29 free fermions in a floor plan of ten rectangles

· A B · ·
C D E F G
H I J · ·

The lettered columns are 3, 2, 3, 2 and 2 wide, and the rows, from the top, 1, 2 and 3 high. Spinless fermions fill the lowest 29 levels λₙ of the continuum −∇² in their union, which has hard walls. Bound each level and the total energy. Do these levels obey Pólya's conjecture?

Bounds are rounded outwards (lower ones down, upper ones up), and the levels' ratios to Pólya's bound are rounded down. Gaps and percentages come from the printed bounds.

With area 53, the Li–Yau bound on the sum is 2π×29²/53 ≥ 99.70. Cutting the region into rectangles, and freeing each side that isn't entirely wall, lowers every level. A rectangle's levels are π² times the sum of (half-waves/length)² along x and y:

piece | size | hard on | levels/π²
ABDEIJ | 5×6 | bottom, top | 0 + (1/6)² = 1/36; (1/5)² + (1/6)² = 61/900; 0 + (1/3)² = 1/9; (1/5)² + (1/3)² = 34/225; (2/5)² + (1/6)² = 169/900; 0 + (1/2)² = 1/4; (2/5)² + (1/3)² = 61/225; (1/5)² + (1/2)² = 29/100; (3/5)² + (1/6)² = 349/900; (2/5)² + (1/2)² = 41/100; 0 + (2/3)² = 4/9; (3/5)² + (1/3)² = 106/225; (1/5)² + (2/3)² = 109/225; (2/5)² + (2/3)² = 136/225; (3/5)² + (1/2)² = 61/100; (4/5)² + (1/6)² = 601/900; 0 + (5/6)² = 25/36; (1/5)² + (5/6)² = 661/900; too high: (4/5)² + (1/3)² = 169/225
CH | 3×5 | left, bottom, top | (1/6)² + (1/5)² = 61/900; (1/6)² + (2/5)² = 169/900; (1/2)² + (1/5)² = 29/100; (1/6)² + (3/5)² = 349/900; (1/2)² + (2/5)² = 41/100; (1/2)² + (3/5)² = 61/100; (1/6)² + (4/5)² = 601/900; (5/6)² + (1/5)² = 661/900; too high: (5/6)² + (2/5)² = 769/900
FG | 4×2 | right, bottom, top | (1/8)² + (1/2)² = 17/64; (3/8)² + (1/2)² = 25/64; (5/8)² + (1/2)² = 41/64; too high: (1/8)² + 1 = 65/64

Hard partitions raise every level:

piece | size | levels/π²
ABDEIJ | 5×6 | (1/5)² + (1/6)² = 61/900; (1/5)² + (1/3)² = 34/225; (2/5)² + (1/6)² = 169/900; (2/5)² + (1/3)² = 61/225; (1/5)² + (1/2)² = 29/100; (3/5)² + (1/6)² = 349/900; (2/5)² + (1/2)² = 41/100; (3/5)² + (1/3)² = 106/225; (1/5)² + (2/3)² = 109/225; (2/5)² + (2/3)² = 136/225; (3/5)² + (1/2)² = 61/100; (4/5)² + (1/6)² = 601/900; (1/5)² + (5/6)² = 661/900; (4/5)² + (1/3)² = 169/225; (3/5)² + (2/3)² = 181/225; (2/5)² + (5/6)² = 769/900; (4/5)² + (1/2)² = 89/100; 1 + (1/6)² = 37/36; (1/5)² + 1 = 26/25; too high: (3/5)² + (5/6)² = 949/900
CH | 3×5 | (1/3)² + (1/5)² = 34/225; (1/3)² + (2/5)² = 61/225; (1/3)² + (3/5)² = 106/225; (2/3)² + (1/5)² = 109/225; (2/3)² + (2/5)² = 136/225; (1/3)² + (4/5)² = 169/225; (2/3)² + (3/5)² = 181/225; 1 + (1/5)² = 26/25; too high: (2/3)² + (4/5)² = 244/225
FG | 4×2 | (1/4)² + (1/2)² = 5/16; (1/2)² + (1/2)² = 1/2; (3/4)² + (1/2)² = 13/16; too high: (1/4)² + 1 = 17/16

Crouzeix–Raviart levels μₙ on triangles of diameter at most h give 1/λₙ ≤ 1/μₙ + (0.1893h)² (Liu). This proves λ₃₁ ≥ 9.31, which lets the Lehmann–Goerisch method turn 30 piecewise polynomial Ritz functions into lower bounds. Level by level, there are four lower bounds and two upper ones:

n | ≥ cut | ≥ enclosing 12×6 box | ≥ Liu | ≥ Lehmann | ≤ Ritz | ≤ partitioned
1 | 0.274 | 0.342 | 0.463 | 0.46530 | 0.46531 | 0.669
2 | 0.668 | 0.548 | 0.911 | 0.91464 | 0.91465 | 1.492
3 | 0.668 | 0.891 | 1.366 | 1.37217 | 1.37218 | 1.492
4 | 1.096 | 1.165 | 1.587 | 1.59753 | 1.59755 | 1.854
5 | 1.491 | 1.370 | 1.962 | 1.97236 | 1.97237 | 2.676
6 | 1.853 | 1.370 | 2.358 | 2.37696 | 2.37698 | 2.676
7 | 1.853 | 1.713 | 2.763 | 2.78314 | 2.78315 | 2.863
8 | 2.467 | 1.987 | 2.785 | 2.80254 | 2.80256 | 3.085
9 | 2.621 | 2.193 | 2.930 | 2.94712 | 2.94713 | 3.828
10 | 2.675 | 2.535 | 3.460 | 3.49083 | 3.49084 | 4.047
11 | 2.862 | 2.741 | 3.587 | 3.61887 | 3.61888 | 4.650
12 | 2.862 | 2.741 | 3.998 | 4.03349 | 4.03351 | 4.650
13 | 3.827 | 2.810 | 4.276 | 4.31638 | 4.31639 | 4.782
14 | 3.827 | 3.084 | 4.351 | 4.38724 | 4.38726 | 4.782
15 | 3.855 | 3.564 | 4.705 | 4.74934 | 4.74936 | 4.935
16 | 4.046 | 3.564 | 4.916 | 4.96827 | 4.96829 | 5.966
17 | 4.046 | 3.632 | 5.313 | 5.37770 | 5.37773 | 5.966
18 | 4.386 | 4.180 | 5.668 | 5.73408 | 5.73413 | 6.021
19 | 4.649 | 4.455 | 5.758 | 5.83532 | 5.83536 | 6.591
20 | 4.781 | 4.455 | 6.226 | 6.30475 | 6.30484 | 7.249
21 | 5.965 | 4.660 | 6.396 | 6.49075 | 6.49082 | 7.414
22 | 6.020 | 4.660 | 6.720 | 6.80728 | 6.80742 | 7.414
23 | 6.020 | 4.934 | 7.076 | 7.18037 | 7.18056 | 7.940
24 | 6.322 | 5.003 | 7.174 | 7.27289 | 7.27308 | 7.940
25 | 6.590 | 5.483 | 7.674 | 7.80093 | 7.80114 | 8.020
26 | 6.590 | 5.483 | 7.782 | 7.89609 | 7.89656 | 8.434
27 | 6.853 | 5.825 | 7.846 | 7.99503 | 7.99543 | 8.784
28 | 7.248 | 5.825 | 8.118 | 8.25956 | 8.26014 | 10.144
29 | 7.248 | 6.099 | 8.636 | 8.79115 | 8.79290 | 10.265

Below, bracketing sums the cut and partitioned columns, and the finer Liu row and the last row sum theirs. The other rows are separate runs. Rows with a polynomial degree use Lehmann–Goerisch and Ritz, on meshes that are plain or graded towards the re-entrant corners. Liu's totals are compared with the last upper bound.

method | size | total ≥ | total ≤ | gap/upper | time
bracketing | 3 and 3 pieces | 113 | 157 | 28% | –
Liu, h = 0.79 | 666 edges | 116.1 | – | 16% | 0.2 s
Liu, h = 0.20 | 11016 edges | 136.8 | – | 1.3% | 3.3 s
degree 2 | 203 functions | no bound, as Ritz value 30 is 9.975 | 145.6 | – | 10 ms
degree 3 | 478 functions | 133.9 | 139.1 | 3.7% | 50 ms
degree 3, graded | 784 functions | 135.0 | 139.0 | 2.9% | 80 ms
degree 5, graded | 3116 functions | 138.5420 | 138.5466 | 0.0033% | 0.3 s

Pólya's λₙ ≥ 4πn/53 holds for all 29: in order, the levels are at least 1.96, 1.92, 1.92, 1.68, 1.66, 1.67, 1.67, 1.47, 1.38, 1.47, 1.38, 1.41, 1.40, 1.32, 1.33, 1.30, 1.33, 1.34, 1.29, 1.32, 1.30, 1.30, 1.31, 1.27, 1.31, 1.28, 1.24, 1.24, 1.27 times as high. Summed, it would give 103.1, or 74% of the last upper bound.